⁷Li in the p3/2–p1/2 shell model with a surface delta force, spin 1/2

⁷Li is modelled as one proton and two neutrons outside an inert ⁴He core, in the finite basis of the orbits 0p3/2 and 0p1/2 at ε = 0 and 3 MeV. They interact only through the surface delta force −4πA δ(Ω₁₂), with all radial integrals set to 1 and A = 1.2 MeV. Bound E, the lowest of the 6 levels with spin I = 1/2.

After allowing for any numerical error, bounds are rounded outwards (lower ones down, upper ones up). Gaps come from the printed numbers.

Diagonal elements of the interaction V, in MeV:
p3/2–p3/2, J = 0…3: −2.40, −1.44, −0.48, −1.44
p3/2–p1/2, J = 1, 2: −2.40, −1.44 (T = 0) and 0, −0.96 (T = 1)
p1/2–p1/2, J = 0, 1: −1.20, −1.20
Between J = 0 pairs in p3/2, p1/2, V ≈ [−2.40, −1.70; −1.70, −1.20].

Average over all determinants of protons (p3/2)¹, neutrons (p3/2)². Pair counts times means of the unrounded V, isospin 0 then 1, are 1.25·(−1.440) + 1.75·(−0.800) for p3/2–p3/2. With Σε = 0, this centroid, taken without regard to spin, is −3.20.

H is the sum over 3 pairs of V + (ε₁ + ε₂)/2, whose lowest eigenvalues, with their (J, T), are at least −3.001 (0, 1), −2.787 (1, 0), −1.441 (3, 0) and −0.820 (2, 1). So E ≥ 3·(−3.001) ≥ −9.01.

Minimizing ⟨H⟩ over two-body density matrices that obey necessary conditions gives a lower bound. Coupled to good angular momentum, the matrix has 15 entries, with ⟨I²⟩ = 3/4 and ⟨T²⟩ ≥ 3/4. D, Q and G require ⟨O†O⟩ ≥ 0 for O = aa, a†a† and a†a, and T1 and T2 require ⟨O†O + OO†⟩ ≥ 0 for a†a†a† and a†a†a, in blocks labelled by the rank and isospin of O. Where a row's optimum clearly violates a block not yet imposed, one is named.
conditions | blocks, largest size | E ≥ | gap | violated eigenvalue | time
D | 6, 3 | −7.61 | 102% | G(1, 0): −0.063 | 10 ms
DQ | 12, 3 | −7.61 | 102% | G(1, 0): −0.063 | 20 ms
DG | 14, 4 | −7.09 | 78% | T2(3/2, 1/2): −0.032 | 20 ms
DQG | 20, 4 | −7.09 | 78% | T2(3/2, 1/2): −0.032 | 30 ms
+T1 | 27, 5 | −7.09 | 78% | T2(3/2, 1/2): −0.032 | 40 ms
+T2 | 36, 17 | −7.01 | 75% | – | 80 ms
From above, diagonalization (21 states, 30 ms) gives −5.38. So −7.01 ≤ E ≤ −5.38 MeV, with the lower bound from the +T2 row, whose own certificate isn't printed. Gaps to that upper bound are shares of 2.18 MeV, the trial state's gain below the centroid.

In the trial state, the DQG certificate's squares make up its gap of 1.71 MeV (G 87%, D 13%). Of its 8 G blocks, these matter most. Listed, from unrounded values, are the lowest eigenvalue at the DQ optimum, the MeV lost if the block is dropped, its squares' value in the trial state, and the main transitions in its leading square.
block | eigenvalue | loss | value | transitions
(1, 0) | −0.06 | 0.52 | 1.09 | 34% p1/2→p3/2, 32% p1/2→p1/2, 29% p3/2→p3/2
(2, 0) | 0.02 | 0.019 | 0.22 | 83% p1/2→p3/2, 17% p3/2→p1/2
(3, 0) | 0.07 | 0.015 | 0.16 | 100% p3/2→p3/2

The orbits' occupations (uncertified), and the number of pairs in the fullest J = 0 isotriplet:
optimum | p3/2 | p1/2 | pairs
DQ | 2.65 | 0.35 | 1.50
DQG | 2.76 | 0.24 | 1.68
+T1 | 2.76 | 0.24 | 1.68
+T2 | 2.74 | 0.26 | 1.54
diagonalization | 2.44 | 0.56 | 0.42

With ⟨H⟩ ≤ −5.38 added, the last rung proves that the lowest state has, on average, 1.91 to 3.00 nucleons in p3/2 and 0.00 to 1.09 in p1/2.